Boundary terms in a cluster bound for the ionic Hubbard model on the Union Jack lattice at n = 7/4

Spin-½ electrons move on an infinite two-dimensional lattice with sites A and B in each cell. Each cell's bonds, with the far end's cell offset in brackets, are of two types:
  α (half-diagonals): A–B, B–A(1,0), B–A(0,1), B–A(1,1), with t = 1
  β (sides): A–A(1,0), A–A(0,1), with t = 0.25
Coordination numbers are 8 for A, and 4 for B.

  H = −Σ_bonds t T_ij + Σ_sites [U d_i + ε n_i],

with T_ij = Σ_σ (c†_iσ c_jσ + h.c.), n_i = n_i↑ + n_i↓ and d_i = n_i↑ n_i↓. Here U = 3; ε = 0.5 on A; ε = −0.5 on B. There are n = 7/4 electrons per site, or 7/2 per cell, and e is the ground-state energy per site.

Take the cluster A00 B00 A01 B01 A11, with sites numbered 1 to 5 in that order. Sites are named by position, so B10 is site B of cell (1,0). Which equalities between the means of equivalent operators raise its lower bound on e most, starting from equal weights?

Bounds are rounded outwards (lower ones down, upper ones up). Gaps and percentages come from the printed numbers.

Averaging a ground state over the lattice's symmetries keeps its energy and gives equivalent terms equal means. So if a cluster operator h has the same total coefficient, for each type of term, as one cell of H − μ Σ n_i, then 2e − 3.5μ = ⟨h⟩, which is at least the lowest level λ of h over all sectors of particle number and Sᶻ. Each bound has its own best μ, and a cluster's means refer to a mixture of the lowest states of h with the right density. The cluster has the bonds α 12 23 25 34 45, β 13 35. Equal weights give
  h = −0.8(T_12 + T_23 + T_25 + T_34 + T_45) − 0.25(T_13 + T_35) + (d_1 + d_3 + d_5) + 1.5(d_2 + d_4) + (1/6)(n_1 + n_3 + n_5) − 0.25(n_2 + n_4) − μ[(1/3)(n_1 + n_3 + n_5) + 0.5(n_2 + n_4)],
and e ≥ 1.3531 at μ ≈ 6.18. The largest sector has 100 states. Some of the means that should agree are (uncertified)
  d_1 0.909, d_3 0.720, d_5 0.644;
  n_1 1.909, n_3 1.714, n_5 1.633;
  d_2 0.704, d_4 0.804;
  n_2 1.695, n_4 1.801;
  T_12 0.331, T_23 0.583, T_25 0.663, T_34 0.474, T_45 0.536;
  T_13 −0.315, T_35 −0.632.

Upper bounds come from trial states. Uncorrelated sites, filled at random so as to minimize just the on-site terms, have energy 2.125. A Hartree–Fock state with no appreciable local spins and about equal densities on equivalent sites gives e ≤ 1.5610. Separate strips holding 7/9 of the bonds, in matrix-product states of bond dimension 50, give e ≤ 1.6055. A gap is the distance from a lower bound to 1.5610, relative to the energy 2.125 − 1.5610 = 0.5640 gained over the uncorrelated sites.

If operators F and G are equivalent in the lattice, a multiple of F − G may be added to h, and the best one forces ⟨F⟩ = ⟨G⟩. We write S_i for the spin at i and Y_ij = Σ_σ (c†_iσ c_jσ + h.c.)(n_i,−σ − n_j,−σ)². For the five types of operator whose means disagree most, among simple ones on up to three orbitals, imposing just the most violated relation gives
  n_1 n_2 n_3 − n_2 n_3 n_5, with mean 0.977: e ≥ 1.3766;
  n_1 T_25 − n_5 T_12, with mean 0.686: e ≥ 1.3776;
  n_5 T_13 − n_1 T_35, with mean 0.655: e ≥ 1.3778;
  n_3 T_25 − n_3 T_12, with mean 0.627: e ≥ 1.3769;
  n_2 T_13 − n_4 T_35, with mean 0.624: e ≥ 1.3789.
Each step below makes such trials and keeps the best, reoptimizing all coefficients. An arrow is a translation, and ~ another symmetry.
step | F | G | their sites | ⟨F⟩, ⟨G⟩ before | both after | lower bound | its rise as a share of the starting gap
1 | n_2 T_13 | n_4 T_35 | B00 A00 A01 ~ B01 A01 A11 | −0.599, −1.223 | −0.952 | 1.3789 | 12%
2 | n_5 d_4 | n_3 d_2 | A11 B01 ~ A01 B00 | 1.440, 1.103 | 1.280 | 1.3912 | 5.9%
3 | n_3 n_4 | n_2 n_5 | A01 B01 ~ B00 A11 | 3.145, 2.885 | 2.998 | 1.3934 | 1.1%
4 | n_1 T_23 | n_3 T_12 | A00 B00 A01 ~ A01 A00 B00 | 0.982, 0.913 | 0.949 | 1.3952 | 0.9%
5 | Y_25 | Y_34 | B00 A11 ~ A01 B01 | 0.062, 0.043 | 0.053 | 1.3956 | 0.2%
6 | n_3 S_1·S_2 | n_1 S_2·S_3 | A01 A00 B00 ~ A00 B00 A01 | −0.025, −0.034 | −0.030 | 1.3959 | 0.1%
7 | Y_12 | Y_45 | A00 B00 ~ B01 A11 | 0.057, 0.049 | 0.054 | 1.3959 | 0%

Steps 1, 2, 3, 4, 5, 6 and 7 bring in operators that h did not contain. Rounded to three decimals, the final certificate, at μ = 6.074, adds to h
  0.068(n_2 T_13 − n_4 T_35) + 0.052(n_5 d_4 − n_3 d_2) + 0.128(n_3 n_4 − n_2 n_5) + 0.148(n_1 T_23 − n_3 T_12) + 0.117(Y_25 − Y_34) + 0.149(n_3 S_1·S_2 − n_1 S_2·S_3) + 0.034(Y_12 − Y_45).
With 0, 1, 2, … electrons the lowest levels are about 0.00, −4.54, −8.81, −11.91, −14.57, −16.10, −17.27, −18.05, −18.467, −18.467, −18.30. The proved minimum gives e ≥ [−18.4671 + 6.074 × 3.5]/2 ≥ 1.3959.

Optimizing the weights of H's terms imposes 11 relations and gives 1.3961. Whole families, with P_ij = c†_i↑ c†_i↓ c_j↓ c_j↑ + h.c., X_ij = Σ_σ (c†_iσ c_jσ + h.c.) n_i,−σ, S_ij = ½ c†_i σ c_j + h.c. (σ being the Pauli matrices) and R_kij = c†_k↑ c†_k↓ (c_i↓ c_j↑ + c_j↓ c_i↑) + h.c., add to that:
family | more relations | lower bound | share of that gap closed
+ n_k T_ij | 13 | 1.3964 | 0.2%
+ d_k T_ij | 13 | 1.3964 | 0.2%
+ n_i n_j | 5 | 1.3964 | 0.2%
+ n_i d_j | 13 | 1.3964 | 0.2%
+ d_i d_j | 5 | 1.3964 | 0.2%
+ S_k·S_ij | 13 | 1.3964 | 0.2%
+ R_kij | 13 | 1.3964 | 0.2%
+ S_i·S_j | 5 | 1.3964 | 0.2%
+ X_ij | 13 | 1.3964 | 0.2%
+ n_k S_i·S_j | 13 | 1.3964 | 0.2%
+ d_k S_i·S_j | 13 | 1.3964 | 0.2%
+ Y_ij | 5 | 1.3964 | 0.2%
+ n_k n_i n_j | 3 | 1.3963 | 0.1%
+ the families on up to two orbitals together | 51 | 1.3964 | 0.2%
+ the families on up to three orbitals together | 132 | 1.3964 | 0.2%
The first eight families' largest mismatches at the optimized weights are n_3 T_12 0.947 against n_3 T_45 0.945; d_3 T_12 0.451 against d_3 T_45 0.450; n_3 n_5 3.033 against n_1 n_3 3.032; n_3 d_5 1.290 against n_1 d_3 1.289; d_3 d_5 0.538 against d_1 d_3 0.537; S_3·S_45 0.034 against S_3·S_12 0.033; R_235 0.035 against R_213 0.034; S_1·S_3 −0.019 against S_3·S_5 −0.020.
The family P_ij, with five relations, gains next to nothing alone and has no row. The last row took <0.1 s from a warm start, and the seven chosen relations reach 99% of its gain over their starting point.

The gap 0.1646 of the best bound splits among the terms of H by the difference of their uncertified means:
term | coefficient per site | mean in the bound | in the best trial state | part of the gap
d_i on A | 1.5 | 0.756 | 0.754 | −0.003
n_i on A | 0.25 | 1.752 | 1.737 | −0.004
d_i on B | 1.5 | 0.754 | 0.777 | 0.035
n_i on B | −0.25 | 1.748 | 1.763 | −0.004
T_ij on α bonds | −2 | 0.496 | 0.407 | 0.178
T_ij on β bonds | −0.25 | −0.487 | −0.340 | −0.037

Result: 1.3964 ≤ e ≤ 1.5610, a gap of 29%. The lower bound comes from adding the family n_k T_ij, by a separate certificate that is not shown.